Young-diagram inequalities for an SU(3) strip with three sites, one triangle and one square per cell

For each n ∈ ℤ, the sites aₙ, bₙ and cₙ have three states (colours), P swaps two sites, and

H = Σₙ [2 [P(aₙ, bₙ) + P(aₙ, cₙ) + P(aₙ, aₙ₊₁) + P(cₙ, aₙ₊₂)] + P(bₙ, cₙ)].

Bound the ground-state energy per cell, e, in exact rationals.

Bounds and percentage ranges are rounded outwards (lower ends down, upper ends up), but values after ≈ are rounded to the nearest. The gap and percentages come from the printed bounds.

Averaged over n, let x = ⟨P(aₙ, bₙ)⟩, y = ⟨P(aₙ, cₙ)⟩, z = ⟨P(aₙ, aₙ₊₁)⟩, u = ⟨P(bₙ, cₙ)⟩ and v = ⟨P(cₙ, aₙ₊₂)⟩, so that e = 2x + 2y + 2z + u + 2v. A block here is two groups of sites, with one coupling inside each and one between them. The sum P(A) of all swaps in a group equals Σ(column − row) over the boxes of its Young diagram, which has at most three rows and is written by row lengths. The swaps across are P(A; B) = P(A ∪ B) − P(A) − P(B), and α⊗β → γ gives the diagrams of A, B and A ∪ B. A block's lowest level is a linear inequality on the means, and a linear program combines these.

Single bonds give x ≥ −1, y ≥ −1, z ≥ −1, u ≥ −1 and v ≥ −1, so e ≥ −2 − 2 − 2 − 1 − 2 = −9. Such blocks of three gain nothing in x, y, z, u and v alone.

Blocks of up to four sites:
- P(b₁, c₁, a₂; a₁) is least for [21]⊗[1] → [211], at −2 − 0 = −2, so x + y + z ≥ −2 (the last optimum had −3).
- 2P(a₁, c₁; b₁) − P(a₁, c₁) is least for [11]⊗[1] → [111], at 2(−3 + 1) − (−1) = −3, tied with [2]⊗[1] → [21], so 2x − y + 2u ≥ −3.
- P(c₁, b₃, c₃; a₃) is least for [21]⊗[1] → [211], at −2 − 0 = −2, so x + y + v ≥ −2 (was −3).
- P(a₁, a₃; c₁, a₂) is least for [11]⊗[2] → [211], at −2 + 1 − 1 = −2, tied with [2]⊗[11] → [211] and [2]⊗[2] → [22], so y + 2z + v ≥ −2 (was −4).
- P(a₁, b₁, a₃; c₁) is least for [21]⊗[1] → [211], at −2 − 0 = −2, so y + u + v ≥ −2 (was −3).
Then e = (4/11)(x + y + z) + (4/11)(2x − y + 2u) + (10/11)(x + y + v) + (9/11)(y + 2z + v) + (3/11)(y + u + v) ≥ −8/11 − 12/11 − 20/11 − 18/11 − 6/11 = −64/11 ≈ −5.8182. An optimal point is x = −10/11, y = −7/11, z = −5/11, u = −10/11, v = −5/11.

Blocks of five sites:
- P(c₁, a₂, b₃, c₃; a₃) is least for [22]⊗[1] → [221], at −2 − 0 = −2, tied with [31]⊗[1] → [311], so x + y + z + v ≥ −2 (was −27/11).
Then e = 2(x + y + z + v) + u ≥ −4 − 1 = −5. An optimal point is x = −2/3, y = −1/3, z = −1/3, u = −1, v = −2/3. Such blocks of six gain nothing in x, y, z, u and v alone.

All two-group blocks of up to six among nine consecutive sites (ordered a₁, b₁, c₁, a₂, …), with 24 unknowns, stay at −5.

From above, take products of antisymmetrized blocks. A swap is −1 inside one, and between blocks its mean is the chance of equal colours. Periods of 1, 2, 3 and 4 cells were searched.
- Single sites, repeated every two cells: give colour 1 to a₁, b₂, colour 2 to b₁, a₂ and colour 3 to c₁, c₂. Then x = 0, y = 0, z = 0, u = 0 and v = 0, so e ≤ 0.
- Pairs, repeated every two cells: antisymmetrize a₁b₁ in colours {1, 2} and a₂b₂ in colours {1, 3}; give colour 2 to c₂ and colour 3 to c₁. Then x = −1, y = 0, z = 1/4, u = 0 and v = 0, so e ≤ −3/2 = −1.5.
- Up to three sites, repeated every cell: antisymmetrize a₁b₁c₁ in a singlet. Then x = −1, y = −1, z = 1/3, u = −1 and v = 1/3, so e ≤ −11/3 ≈ −3.6667.

Numerically, weighted clusters of 9 sites certify e ≥ −4.577 (0.6 s for the best cluster tried), and a matrix-product state of bond dimension 32 certifies e ≤ −4.363 (4 s). The gap between the rational bounds −5 and −11/3 is 1.33, about 18% of the best upper bound's depth below the infinite-temperature energy of 3. By the numerical bounds, the rational lower bound's own error is 31 to 48% of that gap.

The matrix-product state has x = −0.874, y = −0.811, z = 0.004, u = −0.950 and v = −0.025 (uncertified). Its excess over −5, which includes its own error, is the sum of each inequality's slack times its multiplier:

inequality | slack | multiplier | product
x + y + z + v ≥ −2 | 0.294 | 2 | 0.588
u ≥ −1 | 0.050 | 1 | 0.050

These products, from the rounded means, add up to 0.638.